Building a superpotential for the exponential well in two dimensions, one function at a time

In the continuum in two dimensions, H = −∇² + V(r) (ħ = 1, mass ½), with V(r) = −150e^(−r). Bound the lowest level E with m = 0 and with |m| = 1 by factorizing H. Errors are relative to the binding energy.

Bounds are rounded outwards (lower ones down, upper ones up). Errors come from the printed numbers, unless stated otherwise; those marked "under" are worst cases, rounded up.

For m = 0 and any φ(r), let A = d/dr − 1/(2r) + φ. On reduced radial functions H = A†A + L, where L = V + φ′ + φ/r − φ², so E ≥ inf L (Barta), as A†A ≥ 0. If the solution of Au = 0 has a finite norm and energy, it gives the upper bound ⟨L⟩. Maximizing inf L is a convex problem. Of 27 candidate terms, each step adds the one that does best and can be rounded and proved in interval arithmetic, with near ties going to the shorter formula. A few of the others, picked by rank, are compared with it, using unrounded and uncertified optima. The tables give each step's bounds, L at a few radii, and the time to round and prove the lower bound. Errors are measured from the middle of the node count's interval.

1. Alone, r e^(−2r) leaves an error of 2.3%. Using r/√(0.04 + r²) instead would make it 1.6 times as large, and using r/(0.25 + r²) instead would make it 1.8 times as large. With φ = 22r e^(−2r), L = −150e^(−r) + 44e^(−2r) − 44r e^(−2r) − 484r²e^(−4r) ≥ −108, tightest at r ≈ 0.23.
2. Adding r/√(1 + r²) removes 53% of the error. That gain would be 94% as large with r e^(−r), under 1% with 1/√r and under 1% with a constant. With φ = 17r e^(−2r) + 4.7r/√(1 + r²), L = 9.4/√(1 + r²) − 22.09r²/(1 + r²) − 4.7r²/(1 + r²)^(3/2) − 150e^(−r) + 34e^(−2r) − 34r e^(−2r) − 159.8r²e^(−2r)/√(1 + r²) − 289r²e^(−4r) ≥ −106.7, tightest at r ≈ 0 and 0.33. Here u = √r exp(−4.7√(1 + r²) + 4.25e^(−2r) + 8.5r e^(−2r)).
3. Adding r e^(−5r) removes 94% of the error. That gain would be 97% as large with r/(0.25 + r²), 71% with e^(−2r) and under 1% with 1/r. With φ = 5.1r e^(−2r) + 9.91r/√(1 + r²) + 7.2r e^(−5r), φ′ = 5.1(1 − 2r)e^(−2r) + 9.91/(1 + r²)^(3/2) + (7.2 − 36r)e^(−5r) and L ≥ −105.608, tightest at r ≈ 0.23.
4. Adding r/(0.04 + r²) removes 92% of the error. That gain would be 98% as large with r e^(−20r). With φ = 5.38r e^(−2r) + 9.845r/√(1 + r²) + 7.71r e^(−5r) − 0.02799r/(0.04 + r²), φ′ = 5.38(1 − 2r)e^(−2r) + 9.845/(1 + r²)^(3/2) + 7.71(1 − 5r)e^(−5r) + 0.69975(1 + 5r)(5r − 1)/(1 + 25r²)² and L ≥ −105.5396, tightest at r ≈ 0.083, 0.26 and 0.55.
5. Adding r e^(−4r²) removes 52% of the error. That gain would be 28% as large with r/√(0.04 + r²). With φ = 3.64r e^(−2r) + 10.273r/√(1 + r²) + 8.375r e^(−5r) − 0.0228r/(0.04 + r²) + 0.5142r e^(−4r²), φ′ = 3.64(1 − 2r)e^(−2r) + 10.273/(1 + r²)^(3/2) + 8.375(1 − 5r)e^(−5r) + 0.57(1 + 5r)(5r − 1)/(1 + 25r²)² + 0.5142(1 − 8r²)e^(−4r²) and L ≥ −105.5364, tightest at r ≈ 0.097 and 0.27.

A validated node count gives −105.533400 < E < −105.533399.
step | lower | error | upper | error | L(0.02) | L(0.1) | L(0.22) | L(0.38) | L(0.7) | time
1 | −108 | 2.3% | u ∉ L² | – | −105.8 | −106.5 | −108.0 | −105.1 | −85.7 | 9 ms
2 | −106.7 | 1.1% | −105.482 | 0.049% | −105.8 | −104.8 | −106.0 | −106.5 | −97.2 | 30 ms
3 | −105.608 | 0.071% | −105.533359 | 0.000038% | −105.417 | −105.422 | −105.605 | −105.540 | −105.591 | 80 ms
4 | −105.5396 | 0.0059% | −105.533389 | 9.9×10⁻⁶% | −105.5147 | −105.5382 | −105.5372 | −105.5302 | −105.4664 | 0.1 s
5 | −105.5364 | 0.0028% | −105.5333991 | under 9×10⁻⁷% | −105.5130 | −105.5362 | −105.5346 | −105.5330 | −105.5297 | 0.5 s

Refitting without one term multiplies the final unrounded error by 83 (r e^(−2r)), 35 (r/√(1 + r²)), 19 (r e^(−5r)), 21 (r/(0.04 + r²)) and 2.1 (r e^(−4r²)).

For |m| = 1, L = V + φ′ + 3φ/r − φ².

1. Alone, r e^(−r) leaves an error of 2.5%. Using r/(0.25 + r²) instead would make it 2.2 times as large, and using r/√(0.04 + r²) instead would make it 2.4 times as large. With φ = 17r e^(−r), L = −82e^(−r) − 17r e^(−r) − 289r²e^(−2r) ≥ −82, tightest at r ≈ 0 and 0.61.
2. Adding r/√(0.25 + r²) removes 76% of the error. That gain would be 98% as large with e^(−10r). With φ = 27r e^(−r) − 4.8r/√(0.25 + r²), L = −19.2/√(0.25 + r²) − 23.04r²/(0.25 + r²) + 4.8r²/(0.25 + r²)^(3/2) − 42e^(−r) − 27r e^(−r) + 259.2r²e^(−r)/√(0.25 + r²) − 729r²e^(−2r) ≥ −80.46, tightest at r ≈ 0.44.
3. Adding r e^(−4r²) removes 43% of the error. That gain would be 99% as large with r/√(1 + r²). With φ = 30r e^(−r) − 5.8r/√(0.25 + r²) − 0.7r e^(−4r²), φ′ = 30(1 − r)e^(−r) − 11.6/(1 + 4r²)^(3/2) + 0.7(8r² − 1)e^(−4r²) and L ≥ −80.25, tightest at r ≈ 0.22 and 0.55.

A validated node count gives −79.970 < E < −79.969.
step | lower | error | upper | error | L(0.09) | L(0.25) | L(0.4) | L(0.6) | L(1) | time
1 | −82 | 2.5% | u ∉ L² | – | −78.3 | −78.1 | −80.3 | −81.9 | −75.5 | 10 ms
2 | −80.46 | 0.61% | u ∉ L² | – | −79.98 | −80.27 | −80.44 | −79.97 | −70.93 | 50 ms
3 | −80.25 | 0.35% | u ∉ L² | – | −79.76 | −80.22 | −80.11 | −80.19 | −72.68 | 70 ms

At step 3 the dual optimum (uncertified), the lowest-energy distribution that these terms can't rule out, puts probabilities 0.37 and 0.63 at r ≈ 0.21 and 0.55. Its ⟨r⟩ ≈ 0.424 and ⟨V⟩ ≈ −99.5 compare with the true 0.423 and −99.7.